A lower bound worked in full for singlet diaminocarbene (H₂NCNH₂), (4e, 3o)

The model geometry, chosen for the singlet, is planar C2v, with these bond lengths in Å: each C–N 1.34; N1–H1, N2–H3 1.02; N1–H2, N2–H4 1.01. Angles: N2–C–N1 113°, H1–N1–C 125°, H2–N1–C 119°. Dihedral: N2–C–N1–H1 0°. H is the Coulomb Hamiltonian of 4 electrons in the 3 natural orbitals of a ¹A₁ CASSCF/cc-pVDZ solution, with 10 inner orbitals (6 a₁, 4 b₂) kept full.

Orbitals (C2v labels; main atomic weights):
1 (b₁): π(C–N); N 2p 72%, C 2p 27%
2 (a₂): nonbonding π; N 2p 98%
3 (b₁): π*(C–N); C 2p 62%, N 2p 25%, non-valence 13%

With E_pq = Σ_σ a†_pσ a_qσ, and leaving out the constant energy of the nuclei and inner orbitals, H = Σ h_pq E_pq + ½ Σ (pq|rs)(E_pq E_rs − δ_qr E_ps). The integrals below, rounded to whole millihartrees (mEh), define this finite model, whose lower bounds say nothing about the continuum. Those not related to them by permutation symmetry are zero.
h₁₁ = −1589, h₂₂ = −1491, h₃₃ = −1075, h₁₃ = 65
(11|11) = 415, (22|22) = 441, (33|33) = 466, (11|22) = 415, (11|33) = 425, (22|33) = 410
(12|12) = 168, (13|13) = 86, (23|23) = 96
(11|13) = −25, (12|23) = −115, (13|22) = −72, (13|33) = −4

Enclose its lowest singlet energy E by a trial state and a certificate short enough to check.

Energy bounds are rounded outwards (lower ones down, upper ones up), and floors on eigenvalues are rounded down. Gaps come from the printed energies.

The determinant Φ with occupations |220⟩ has E₀ = 2h₁₁ + 2h₂₂ + (11|11) + (22|22) + 4(11|22) − 2(12|12) = −3980. These orthogonal functions have its spin:
E₃₂²Φ/2, with coupling to Φ (23|23) = 96, lies −2h₂₂ + 2h₃₃ − (22|22) + (33|33) − 4(11|22) + 4(11|33) + 2(12|12) − 2(13|13) = 1061 above it
E₃₁²Φ/2, with coupling to Φ (13|13) = 86, lies −2h₁₁ + 2h₃₃ − (11|11) + (33|33) − 4(11|22) + 4(22|33) + 2(12|12) − 2(23|23) = 1203 above it
On Φ and these, H − E₀ has the lower triangle [0; 96, 1061; 86, 168, 1203]. The coefficients 1, −0.08, −0.06 give E ≤ −3980 − 12.946/1.01 ≤ −3992.81. Full CI, which is numerically exact, gives E ≤ −3992.817, so the correlation energy E₀ − E is 12.817 mEh.

On 4 electrons, H is a sum over pairs of K = (h + h′)/3 + v, where h and h′ act on the pair's two electrons and v is their repulsion. A singlet has on average 3 singlet and 3 triplet pairs. Each costs at least K's lowest eigenvalue for its spin (the D condition). The normalized pair 11 has 2×(−1589)/3 + 415 = −644.3, and 12 has (−1589 − 1491)/3 + 415 ± 168. Here are K's blocks, as rounded lower triangles, each with a floor on its eigenvalues that was proved by exact elimination.
Singlet 11, 13, 22, 33: [−644.3; −4.7, −377.0; 168.0, −162.6, −553.0; 86.0, 25.0, 96.0, −250.7] ≥ −797.1
Singlet 12, 23: [−443.7; −165.3, −349.3] ≥ −568.5
Triplet 12, 23: [−779.7; −64.7, −541.3] ≥ −796.2
Triplet 13: −549.0
So E ≥ −3×797.1 − 3×796.2 = −4779.9, a gap of 6141% of the correlation energy.

Holes give the Q condition. The full shell has the Fock elements F₁₁ = −1589 + 415 + 2×415 − 168 + 2×425 − 86 = 252, F₂₂ = −1491 + 441 + 2×415 − 168 + 2×410 − 96 = 336, F₃₃ = −1075 + 466 + 2×425 − 86 + 2×410 − 96 = 879 and F₁₃ = 7, and the energy tr(h + F) = −2688. Its 2 holes have −F for h and the same repulsion, and form one singlet pair.
Singlet 11, 13, 22, 33: [−89.00; −45.25, −620.00; 168.00, −162.63, −231.00; 86.00, −15.56, 96.00, −1292.00] ≥ −1304.82
Singlet 12, 23: [−5.00; −194.00, −709.00] ≥ −758.93
So E ≥ −2688 − 1304.82 = −3992.82, which is exact but for rounding, since any state of one pair is allowed.